Anisotropic two-mode Rabi model: sixth level of a sector

A doublet (σz = ±1, σ₊ = σ₋† = |↑⟩⟨↓|) couples to untruncated oscillators a and b. In units of a's quantum,
H = a†a + b†b + 0.25σz + 0.6(abσ₊ + a†b†σ₋) + 0.3(a†b†σ₊ + abσ₋).
Enclose the sixth-lowest eigenvalue E among the states that H connects to |1,0,↓⟩ (one quantum in a, none in b).

Bounds are rounded outwards (lower ones down, upper ones up). Gaps come from the printed numbers.

abσ₊ annihilates |1,0,↓⟩, and a†b†σ₊ and a†b†σ₋ alternately generate |1,0,↓⟩, |2,1,↑⟩, |3,2,↓⟩, |4,3,↑⟩, |5,4,↓⟩, …. In this chain d(n) = ⟨n|H|n⟩ and β(n) = ⟨n−1|H|n⟩², counting sites from 0.
|2j+1,2j,↓⟩: d(2j) = (2j+1) + 2j − 0.25 = 4j + 0.75, β(2j) = 0.36(2j+1)(2j).
|2j+2,2j+1,↑⟩: d(2j+1) = (2j+2) + (2j+1) + 0.25 = 4j + 3.25, β(2j+1) = 0.09(2j+2)(2j+1).
Thus d = 0.75, 3.25, 4.75, 7.25, 8.75, 11.25, 12.75, 15.25, … and β = 0, 0.18, 2.16, 1.08, 7.2, 2.7, 15.12, 5.04, ….

For any weight q > 0, a link can lower the energy by at most qψ(n)² + (β/q)ψ(n−1)², by a completed square. So H ≥ diag R, with R(n) = d(n) − q(n) − β(n+1)/q(n+1) and q(0) = 0. For the tail, q(2j) = 0.64(2j+1) and q(2j+1) = 0.3(2j+2) give, for n ≥ 1,
R(2j) = 4j + 0.75 − 0.64(2j+1) − 0.3(2j+1) = 2.12j − 0.19,
R(2j+1) = 4j + 3.25 − 0.3(2j+2) − 0.5625(2j+2) = 2.275j + 1.525.
Beyond site 14, R(n) ≥ R(16) = 16.77 ≥ x = 10.022, so there the pivots of H − x, eliminated inwards by p(n) = d(n) − x − β(n+1)/p(n+1), are at least q(n). From q(15) = 4.8, rounding down:
p(14): 18.728 − 21.6/4.8 → 14.228
p(13): 17.228 − 75.6/14.228 → 11.914
p(12): 14.728 − 16.38/11.914 → 13.353
p(11): 13.228 − 56.16/13.353 → 9.022
p(10): 10.728 − 11.88/9.022 → 9.411
p(9): 9.228 − 39.6/9.411 → 5.02
p(8): 6.728 − 8.1/5.02 → 5.114
p(7): 5.228 − 25.92/5.114 → 0.159
p(6): 2.728 − 5.04/0.159 → −28.971
p(5): 1.228 + 15.12/28.971 → 1.749
p(4): −1.272 − 2.7/1.749 → −2.816
p(3): −2.772 + 7.2/2.816 → −0.216
p(2): −5.272 + 1.08/0.216 → −0.272
p(1): −6.772 + 2.16/0.272 → 1.169
p(0): −9.272 − 0.18/1.169 → −9.426
With five negative pivots, Sylvester's law of inertia allows at most five levels below x, so E ≥ 10.022.

Cutting the chain after site 14 can only raise each level (Ritz). At x = 10.024, rounding up:
p(14): 18.726 → 18.726
p(13): 17.226 − 75.6/18.726 → 13.189
p(12): 14.726 − 16.38/13.189 → 13.485
p(11): 13.226 − 56.16/13.485 → 9.062
p(10): 10.726 − 11.88/9.062 → 9.416
p(9): 9.226 − 39.6/9.416 → 5.021
p(8): 6.726 − 8.1/5.021 → 5.113
p(7): 5.226 − 25.92/5.113 → 0.157
p(6): 2.726 − 5.04/0.157 → −29.375
p(5): 1.226 + 15.12/29.375 → 1.741
p(4): −1.274 − 2.7/1.741 → −2.824
p(3): −2.774 + 7.2/2.824 → −0.224
p(2): −5.274 + 1.08/0.224 → −0.452
p(1): −6.774 + 2.16/0.452 → −1.995
p(0): −9.274 + 0.18/1.995 → −9.183
Six are negative, so E < 10.024.

Likewise, with more digits and enough sites to converge, for levels 1 to 7:
level | uncoupled | lower | upper
1 | 0.75 | 0.6615 | 0.6616
2 | 3.25 | 2.3425 | 2.3426
3 | 4.75 | 4.6144 | 4.6145
4 | 7.25 | 5.9613 | 5.9614
5 | 8.75 | 7.5766 | 7.5767
6 | 11.25 | 10.0229 | 10.0230
7 | 12.75 | 11.1642 | 11.1643
Levels 6 and 7 stay at least 1.14 apart.

Levels 5 to 7 have the mean spacing D ≈ 1.79. Each row is a separate certificate, whose pivots keep more digits than the worked ones.
last site kept | lower (pivots) | upper (chain cut there) | gap/D | time
5 | 6.17 (tail) | 12.45 | 3.5 | 3 ms
7 | 8.29 (tail) | 10.93 | 1.5 | 3 ms
9 | 9.83 | 10.25 | 0.23 | 3 ms
12 | 10.0158 | 10.0250 | 0.0051 | 4 ms
15 | 10.022883 | 10.022919 | 2.0e-5 | 4 ms
18 | 10.022906024 | 10.022906091 | 3.7e-8 | 4 ms
(tail): set by the least R further out.

The uncertified eigenvector's largest weights are 29% on |8,7,↑⟩, 29% on |9,8,↓⟩ and 10% on |4,3,↑⟩, with ⟨a†a⟩ ≈ 7.77, ⟨b†b⟩ ≈ 6.77 and ⟨σz⟩ ≈ 0.143.